Solvable potentials from below for an inverse-square-plus-quartic potential in two dimensions

(a) A particle in two dimensions has H = −∇² + V with V = r⁴/4 + 1/r² (ħ²/2m = 1). E₀ < E₁ < … are its levels among radial states. Bound the first levels from below, each by its own solvable potential, and enclose the spacing E₁ − E₀.
(b) A particle in two dimensions has H = −∇² + V with V = r⁴/4 + 3/r² (ħ²/2m = 1). E₀ < E₁ < … are its levels with angular momentum ℓ = 1. The rest is as in (a).
(c) A particle in two dimensions has H = −∇² + V with V = r⁴/4 + 7/r² (ħ²/2m = 1). E₀ < E₁ < … are its levels with angular momentum ℓ = 3. The rest is as in (a).

Bounds are rounded outwards (lower ones down, upper ones up). Percentages and bounds on E₁ − E₀ come from the rounded numbers as printed.

(a) Here ∇²ψ = ψ″ + ψ′/r, with weight r.

By the min–max principle, V ≥ V₀ + C everywhere puts each level at least C above the matching level of V₀. The best V₀ can differ for each n.

Level n = 0. The isotonic potential V₀ = r² + 1/r² has levels eₙ = 4n + 4. Since
  V − V₀ + 1 = r⁴/4 − r² + 1 = (1/4)(r² − 2)² ≥ 0
min–max gives E₀ ≥ 4 − 1 = 3.

Level n = 1. The isotonic potential V₀ = 16r²/9 + 1/r² has levels eₙ = (4/3)(4n + 4). Since
  V − V₀ + 19/6 = r⁴/4 − 16r²/9 + 19/6 = (1/4)(r² − 32/9)² + 1/162 ≥ 0
min–max gives E₁ ≥ 32/3 − 19/6 = 15/2.

Level n = 2. The isotonic potential V₀ = 9r²/4 + 1/r² has levels eₙ = (3/2)(4n + 4). Since
  V − V₀ + 81/16 = r⁴/4 − 9r²/4 + 81/16 = (1/4)(r² − 9/2)² ≥ 0
min–max gives E₂ ≥ 18 − 81/16 = 207/16.

Upper bounds. The eigenvalues of H on any two-dimensional subspace, its Ritz values, lie above E₀ and E₁ in turn. Take φ = r^(5/4) e^(−3r²/4) and the orthogonal χ = (r² − 3/2)φ. Matrix elements are taken as (g, Hh) = ∫(g′h′ + Vgh). Averaging over the normalized φ², ⟨rⁿ⁺²⟩/⟨rⁿ⟩ = (2n + 9)/6, so ⟨1/r²⟩ = 6/5, ⟨r²⟩ = 3/2, ⟨r⁴⟩ = 13/4, ⟨r⁶⟩ = 221/24 and ⟨r⁸⟩ = 1547/48. Then
  (φ, Hφ) = ⟨r⁴/4 + 9r²/4 − 15/4 + 41/(16r²)⟩ = 13/16 + 27/8 − 15/4 + 123/40 = 281/80
  (φ, Hχ) = ⟨r⁶/4 + 15r⁴/8 − 81r²/8 + 171/16 − 123/(32r²)⟩ = 221/96 + 195/32 − 243/16 + 171/16 − 369/80 = −43/60
  (χ, Hχ) = ⟨r⁸/4 + 3r⁶/2 − 255r⁴/16 + 295r²/8 − 189/8 + 369/(64r²)⟩ = 1547/192 + 221/16 − 3315/64 + 885/16 − 189/8 + 1107/160 = 2083/240
  ‖χ‖² = ⟨r⁴ − 3r² + 9/4⟩ = 13/4 − 9/2 + 9/4 = 1
The Ritz values solve (E − 281/80)(E − 2083/240) = 1849/3600, so E₀ ≤ 1463/240 − √((31/12)² + 1849/3600) < 3.42 and E₁ ≤ 1463/240 + √((31/12)² + 1849/3600) < 8.78.

So 3.00 ≤ E₀ ≤ 3.42 and 7.50 ≤ E₁ ≤ 8.78, which gives 4.08 ≤ E₁ − E₀ ≤ 5.78. Numerically (not certified) the levels are 3.398, 8.700 and 14.978, so the lower bounds 3.00, 7.50 and 12.93 miss by 7.5%, 23% and 39% of the first spacing.

(b) Writing ψ = re^(iθ)f(r) makes f a radial function in 4 dimensions, with ∇²f = f″ + 3f′/r and weight r³.

Level n = 0. The isotonic potential V₀ = 36r²/25 + 3/r² has levels eₙ = (6/5)(4n + 6). Since
  V − V₀ + 52/25 = r⁴/4 − 36r²/25 + 52/25 = (1/4)(r² − 72/25)² + 4/625 ≥ 0
min–max gives E₀ ≥ 36/5 − 52/25 = 128/25.

Level n = 1. The isotonic potential V₀ = 16r²/9 + 3/r² has levels eₙ = (4/3)(4n + 6). Since
  V − V₀ + 19/6 = r⁴/4 − 16r²/9 + 19/6 = (1/4)(r² − 32/9)² + 1/162 ≥ 0
min–max gives E₁ ≥ 40/3 − 19/6 = 61/6.

Level n = 2. The isotonic potential V₀ = 9r²/4 + 3/r² has levels eₙ = (3/2)(4n + 6). Since
  V − V₀ + 81/16 = r⁴/4 − 9r²/4 + 81/16 = (1/4)(r² − 9/2)² ≥ 0
min–max gives E₂ ≥ 21 − 81/16 = 255/16.

Upper bounds. Take φ = r^(5/3) e^(−5r²/6) and the orthogonal χ = (r² − 11/5)φ. Averaging over the normalized φ², ⟨rⁿ⁺²⟩/⟨rⁿ⟩ = (3n + 22)/10, so ⟨1/r²⟩ = 5/8, ⟨r²⟩ = 11/5, ⟨r⁴⟩ = 154/25, ⟨r⁶⟩ = 2618/125 and ⟨r⁸⟩ = 10472/125. Then
  (φ, Hφ) = ⟨r⁴/4 + 25r²/9 − 50/9 + 52/(9r²)⟩ = 77/50 + 55/9 − 50/9 + 65/18 = 428/75
  (φ, Hχ) = ⟨r⁶/4 + 401r⁴/180 − 15r² + 64/3 − 572/(45r²)⟩ = 1309/250 + 30877/2250 − 33 + 64/3 − 143/18 = −163/250
  (χ, Hχ) = ⟨r⁸/4 + 151r⁶/90 − 20911r⁴/900 + 69r² − 3014/45 + 6292/(225r²)⟩ = 2618/125 + 197659/5625 − 1610147/11250 + 759/5 − 3014/45 + 1573/90 = 9537/625
  ‖χ‖² = ⟨r⁴ − 22r²/5 + 121/25⟩ = 154/25 − 242/25 + 121/25 = 33/25
The Ritz values solve (E − 428/75)(E − 289/25) = 26569/82500, so E₀ ≤ 259/30 − √((439/150)² + 26569/82500) < 5.66 and E₁ ≤ 259/30 + √((439/150)² + 26569/82500) < 11.62.

So 5.12 ≤ E₀ ≤ 5.66 and 10.16 ≤ E₁ ≤ 11.62, which gives 4.50 ≤ E₁ − E₀ ≤ 6.50. Numerically (not certified) the levels are 5.624, 11.535 and 18.245, so the lower bounds 5.12, 10.16 and 15.93 miss by 8.5%, 23% and 39% of the first spacing.

(c) Writing ψ = r³e^(3iθ)f(r) makes f a radial function in 8 dimensions, with ∇²f = f″ + 7f′/r and weight r⁷.

Level n = 0. The isotonic potential V₀ = 16r²/9 + 7/r² has levels eₙ = (4/3)(4n + 10). Since
  V − V₀ + 19/6 = r⁴/4 − 16r²/9 + 19/6 = (1/4)(r² − 32/9)² + 1/162 ≥ 0
min–max gives E₀ ≥ 40/3 − 19/6 = 61/6.

Level n = 1. The isotonic potential V₀ = 9r²/4 + 7/r² has levels eₙ = (3/2)(4n + 10). Since
  V − V₀ + 81/16 = r⁴/4 − 9r²/4 + 81/16 = (1/4)(r² − 9/2)² ≥ 0
min–max gives E₁ ≥ 21 − 81/16 = 255/16.

Level n = 2. The isotonic potential V₀ = 9r²/4 + 7/r² has levels eₙ = (3/2)(4n + 10). Since
  V − V₀ + 41/8 = r⁴/4 − 9r²/4 + 41/8 = (1/4)(r² − 9/2)² + 1/16 ≥ 0
min–max gives E₂ ≥ 27 − 41/8 = 175/8.

Upper bounds. Take φ = r^(4/3) e^(−5r²/6) and the orthogonal χ = (r² − 16/5)φ. Averaging over the normalized φ², ⟨rⁿ⁺²⟩/⟨rⁿ⟩ = (3n + 32)/10, so ⟨1/r²⟩ = 5/13, ⟨r²⟩ = 16/5, ⟨r⁴⟩ = 304/25, ⟨r⁶⟩ = 6688/125 and ⟨r⁸⟩ = 6688/25. Then
  (φ, Hφ) = ⟨r⁴/4 + 25r²/9 − 40/9 + 79/(9r²)⟩ = 76/25 + 80/9 − 40/9 + 395/117 = 10589/975
  (φ, Hχ) = ⟨r⁶/4 + 89r⁴/45 − 50r²/3 + 77/3 − 1264/(45r²)⟩ = 1672/125 + 27056/1125 − 160/3 + 77/3 − 1264/117 = −1697/1625
  (χ, Hχ) = ⟨r⁸/4 + 53r⁶/45 − 5924r⁴/225 + 289r²/3 − 5344/45 + 20224/(225r²)⟩ = 1672/25 + 354464/5625 − 1800896/5625 + 4624/15 − 5344/45 + 20224/585 = 274776/8125
  ‖χ‖² = ⟨r⁴ − 32r²/5 + 256/25⟩ = 304/25 − 512/25 + 256/25 = 48/25
The Ritz values solve (E − 10589/975)(E − 11449/650) = 2879809/5070000, so E₀ ≤ 2221/156 − √((1013/300)² + 2879809/5070000) < 10.78 and E₁ ≤ 2221/156 + √((1013/300)² + 2879809/5070000) < 17.70.

So 10.16 ≤ E₀ ≤ 10.78 and 15.93 ≤ E₁ ≤ 17.70, which gives 5.15 ≤ E₁ − E₀ ≤ 7.54. Numerically (not certified) the levels are 10.758, 17.616 and 25.076, so the lower bounds 10.16, 15.93 and 21.87 miss by 8.7%, 25% and 47% of the first spacing.